The equation of state of the two-orbital Hubbard model on the zigzag ladder

Spin-½ electrons move on an infinite one-dimensional lattice. Each site i also has a second orbital, labelled i′. The bonds are of two types:
  α (first neighbours): j–(j+1), with t = 1, t′ = 0.5
  β (second neighbours): j–(j+2), with t = −1, t′ = −0.5
Each site has four bonds.

  H = Σ_bonds [−t T_ij − t′ T_i′j′] + Σ_sites [U d_i + U₂ d_i′ + U′ n_i n_i′],

with T_ij = Σ_σ (c†_iσ c_jσ + h.c.), n_i = n_i↑ + n_i↓ and d_i = n_i↑ n_i↓. Here U = 4, U₂ = 4 and U′ = 4. Let e(n) be the ground-state energy per site at n electrons per site. What do bounds on it prove about the chemical potential, the charge gap at n = 1 and phase separation?

Bounds are rounded outwards (lower ones down, upper ones up), and the lines' intercepts down; a tiny safety margin can shift even round values. Percentages come from the printed numbers.

Lower bounds come from Anderson's argument. In a symmetry-averaged state equivalent terms have equal means, so one cell of H − μ Σ (n_i + n_i′) has the same mean as any cluster operator h with the same total coefficient for each type of term. That mean is at least the lowest level of h over all particle numbers, or the sum of these if several clusters share h. The coefficients are optimized on the sites 0 1 (I) and 0 2 (II), and then on 0 1 2 3, there with T_ij and S_i·S_j allowed on further pairs (S_i the spin at i), in 6 s a point. Upper bounds are from matrix-product states of bond dimension up to 56. The gap between the two is given relative to the energy that the upper bound gains over uncorrelated sites, filled at random so as to minimize just the on-site terms.

At n = 1, with sites numbered from 1 as listed, the coefficients on two sites, at μ = 0, round to
  h on I = −T_12 − 0.5 T_1′2′ + 2(d_1 + d_2)/2 + 2(d_1′ + d_2′)/2 + 2(n_1 n_1′ + n_2 n_2′)/2.
  h on II = T_12 + 0.5 T_1′2′ + 2(d_1 + d_2)/2 + 2(d_1′ + d_2′)/2 + 2(n_1 n_1′ + n_2 n_2′)/2.
With 0, 1, 2, … electrons the lowest levels are about 0.00, −1.00, −1.562, −1.17, −0.30, 1.83, 4.44, 8.00, 12.00 on I; 0.00, −1.00, −1.562, −1.17, −0.30, 1.83, 4.44, 8.00, 12.00 on II. The proved minima give e ≥ −1.5616 − 1.5616 ≥ −3.124.

The table's other lower bounds, including all those on 4 sites, come from separate certificates that are not shown. Unless stated otherwise, what follows uses the better lower bound in each row. Each certificate holds at every density, as a line of slope μ below e(n).
n | lower bound, 2 sites | lower bound, 4 sites | upper bound | uncorrelated sites | gap | the better bound's line
1/2 | −2.001 | −1.089 | −0.880 | 0 | 24% | −0.175 − 1.829n
1 | −3.124 | −1.296 | −0.778 | 0 | 67% | −2.131 + 0.835n
3/2 | −2.339 | −0.112 | 0.572 | 2.000 | 48% | −4.656 + 3.029n
2 | −0.606 | 2.047 | 2.917 | 4.000 | 80% | −8.281 + 5.164n
5/2 | 3.661 | 5.619 | 6.299 | 8.000 | 40% | −14.346 + 7.986n
3 | 8.876 | 10.128 | 10.846 | 12.000 | 62% | −21.318 + 10.482n
7/2 | 15.999 | 16.189 | 16.647 | 18.000 | 34% | −37.102 + 15.226n
Exactly, e(0) = 0 and e(4) = 24.

Since e is convex, its slopes on either side of n lie between those of any chords to a lower and a higher density. The best chords give:
  n = 1/2: μ ≥ (−1.089 − 0)/0.5 ≥ −2.18 and μ ≤ (−0.778 + 1.089)/0.5 ≤ 0.63
  n = 1: μ ≥ (−1.296 + 0.880)/0.5 ≥ −0.84 and μ ≤ (0.572 + 1.296)/0.5 ≤ 3.74
  n = 3/2: μ ≥ (−0.112 + 0.778)/0.5 ≥ 1.33 and μ ≤ (2.917 + 0.112)/0.5 ≤ 6.06
  n = 2: μ ≥ (2.047 − 0.572)/0.5 ≥ 2.95 and μ ≤ (6.299 − 2.047)/0.5 ≤ 8.51
  n = 5/2: μ ≥ (5.619 − 2.917)/0.5 ≥ 5.40 and μ ≤ (10.846 − 5.619)/0.5 ≤ 10.46
  n = 3: μ ≥ (10.128 − 6.299)/0.5 ≥ 7.65 and μ ≤ (16.647 − 10.128)/0.5 ≤ 13.04
  n = 7/2: μ ≥ (16.189 − 10.846)/0.5 ≥ 10.68 and μ ≤ (24 − 16.189)/0.5 ≤ 15.63
The charge gap at n = 1, the jump of the slope, is at most 3.74 + 0.84 = 4.58. Chords cannot show that it is positive.

If two densities coexist, e is linear between them. That rules out these pairs, and any that enclose them:
  0 and 1: mixed with weights 1/2 and 1/2, they have energy at least −0.648, but e(1/2) ≤ −0.880;
  1/2 and 3/2: mixed with weights 1/2 and 1/2, they have energy at least −0.601, but e(1) ≤ −0.778;
  1 and 5/2: mixed with weights 2/3 and 1/3, they have energy at least 1.009, but e(3/2) ≤ 0.572;
  3/2 and 3: mixed with weights 1/3 and 2/3, they have energy at least 6.714, but e(5/2) ≤ 6.299;
  5/2 and 7/2: mixed with weights 1/2 and 1/2, they have energy at least 10.904, but e(3) ≤ 10.846;
  3 and 4: mixed with weights 1/2 and 1/2, they have energy at least 17.064, but e(7/2) ≤ 16.647.

At a given μ the density minimizes e − μn. A line a + sn and a trial value Φ of e − μn then require a + (s − μ)n ≤ Φ.
  At μ = 1.5 the state with n = 1 reaches −2.278, so n ≥ (−2.278 + 0.175)/(−1.829 − 1.5) ≥ 0.63 and n ≤ (−2.278 + 4.656)/(3.029 − 1.5) ≤ 1.56.
  At μ = 5 the state with n = 2 reaches −7.083, so n ≥ (−7.083 + 4.656)/(3.029 − 5) ≥ 1.23 and n ≤ (−7.083 + 14.346)/(7.986 − 5) ≤ 2.44.
  At μ = 8.5 the state with n = 5/2 reaches −14.951, so n ≥ (−14.951 + 8.281)/(5.164 − 8.5) ≥ 1.99 and n ≤ (−14.951 + 21.318)/(10.482 − 8.5) ≤ 3.22.
  At μ = 12 the state with n = 7/2 reaches −25.353, so n ≥ (−25.353 + 14.346)/(7.986 − 12) ≥ 2.74 and n ≤ (−25.353 + 37.102)/(15.226 − 12) ≤ 3.65.